Temple's inequality for a linear rotor in an axial field

(a) A linear rotor has H = L² + V with V = −cos²θ − (1/4) cos³θ, in units of its rotational constant. E₀ is its lowest energy. Enclose E₀ from the mean and variance of H in simple states, with a proved bound on the next level.
(b) As in (a), with V = −cos²θ − cos³θ.

Bounds are rounded outwards (lower ones down, upper ones up), and energy variances are rounded up. Gaps and percentages come from the rounded numbers as printed.

(a) The ground state has no node, so work among functions of θ alone. Here ∇²ψ = ψ″ + ψ′ cot θ, with weight sin θ. With c = cos θ ∈ [−1, 1], V = −c³/4 − c².

Let E₁ be the next level in this sector. Without V, level n is n(n + 1). Since
  V + 5/4 = −c³/4 − c² + 5/4 = (1 − c)[(c + 1)(c/4 + 1) + 1/4] ≥ 0
min–max gives E₁ ≥ 2 − 5/4 = 3/4.

If E₁ ≥ ρ, then (H − E₀)(H − ρ) ≥ 0, so a state of mean energy η < ρ and variance σ² gives Temple's bounds η − σ²/(ρ − η) ≤ E₀ ≤ η. Take ρ = 3/4.

For ψ = 1, Hψ = −c³/4 − c². Averaging over the normalized measure, ⟨cⁿ⁺²⟩/⟨cⁿ⟩ = (n + 1)/(n + 3) and odd moments vanish, so ⟨c²⟩ = 1/3, ⟨c⁴⟩ = 1/5 and ⟨c⁶⟩ = 1/7. Then
  (ψ, Hψ) = ⟨−c³/4 − c²⟩ = −1/3
  ‖Hψ‖² = ⟨c⁶/16 + c⁵/2 + c⁴⟩ = 1/112 + 1/5 = 117/560
so η = −1/3 and σ² = 117/560 − (1/3)² = 493/5040. Thus E₀ ≥ −1/3 − (493/5040)/(3/4 + 1/3) = −771/1820 > −0.424.

So −0.424 ≤ E₀ ≤ −0.333, a gap of 10% of the zero-point energy (0.896). Numerically (uncertified) E₀ ≈ −0.3537. On the same scale the lower bound misses it by 7.8%, and the upper by 2.3%. By Eckart's inequality this state has a squared overlap of at least (ρ − η)/(ρ − E₀) ≥ (13/12)/(3/4 + 0.424) ≥ 0.922 with the true one.

(b) With c = cos θ ∈ [−1, 1], V = −c³ − c².

Without V, level n is n(n + 1). Since
  V + 2 = −c³ − c² + 2 = (1 − c)[(c + 1)² + 1] ≥ 0
min–max gives E₁ ≥ 2 − 2 = 0.

Take ρ = 0.

For ψ = 1 + c/2, Hψ = −c⁴/2 − 3c³/2 − c² + c. Averaging over the normalized measure, ⟨cⁿ⁺²⟩/⟨cⁿ⟩ = (n + 1)/(n + 3) and odd moments vanish, so ⟨c²⟩ = 1/3, ⟨c⁴⟩ = 1/5, ⟨c⁶⟩ = 1/7 and ⟨c⁸⟩ = 1/9. Then
  ‖ψ‖² = ⟨c²/4 + c + 1⟩ = 1/12 + 1 = 13/12
  (ψ, Hψ) = ⟨−c⁵/4 − 5c⁴/4 − 2c³ − c²/2 + c⟩ = −1/4 − 1/6 = −5/12
  ‖Hψ‖² = ⟨c⁸/4 + 3c⁷/2 + 13c⁶/4 + 2c⁵ − 2c⁴ − 2c³ + c²⟩ = 1/36 + 13/28 − 2/5 + 1/3 = 134/315
so η = (−5/12)/(13/12) = −5/13 and σ² = (134/315)/(13/12) − (5/13)² < 0.245. Thus E₀ ≥ −5/13 − 0.245/(5/13) > −1.022.

For ψ = 1 + c/2 + c²/4, Hψ = −c⁵/4 − 3c⁴/4 − 3c³/2 + c²/2 + c − 1/2. With ⟨c¹⁰⟩ = 1/11 as well,
  ‖ψ‖² = ⟨c⁴/16 + c³/4 + 3c²/4 + c + 1⟩ = 1/80 + 1/4 + 1 = 101/80
  (ψ, Hψ) = ⟨−c⁷/16 − 5c⁶/16 − c⁵ − 11c⁴/8 − c³ + 7c²/8 + 3c/4 − 1/2⟩ = −5/112 − 11/40 + 7/24 − 1/2 = −887/1680
  ‖Hψ‖² = ⟨c¹⁰/16 + 3c⁹/8 + 21c⁸/16 + 2c⁷ + c⁶ − 11c⁵/4 − 2c⁴ + 5c³/2 + c²/2 − c + 1/4⟩ = 1/176 + 7/48 + 1/7 − 2/5 + 1/6 + 1/4 = 479/1540
so η = (−887/1680)/(101/80) = −887/2121 and σ² = (479/1540)/(101/80) − (887/2121)² < 0.0715. Thus E₀ ≥ −887/2121 − 0.0715/(887/2121) > −0.590.

So −0.590 ≤ E₀ ≤ −0.418, a gap of 11% of the zero-point energy (1.57). Numerically (uncertified) E₀ ≈ −0.4288. On the same scale the lower bounds −1.022 and −0.590 miss it by 38% and 10%, and the upper bounds −0.384 and −0.418 by 2.9% and 0.69%. By Eckart's inequality the last state has a squared overlap of at least (ρ − η)/(ρ − E₀) ≥ (887/2121)/(0.59) ≥ 0.7 with the true one.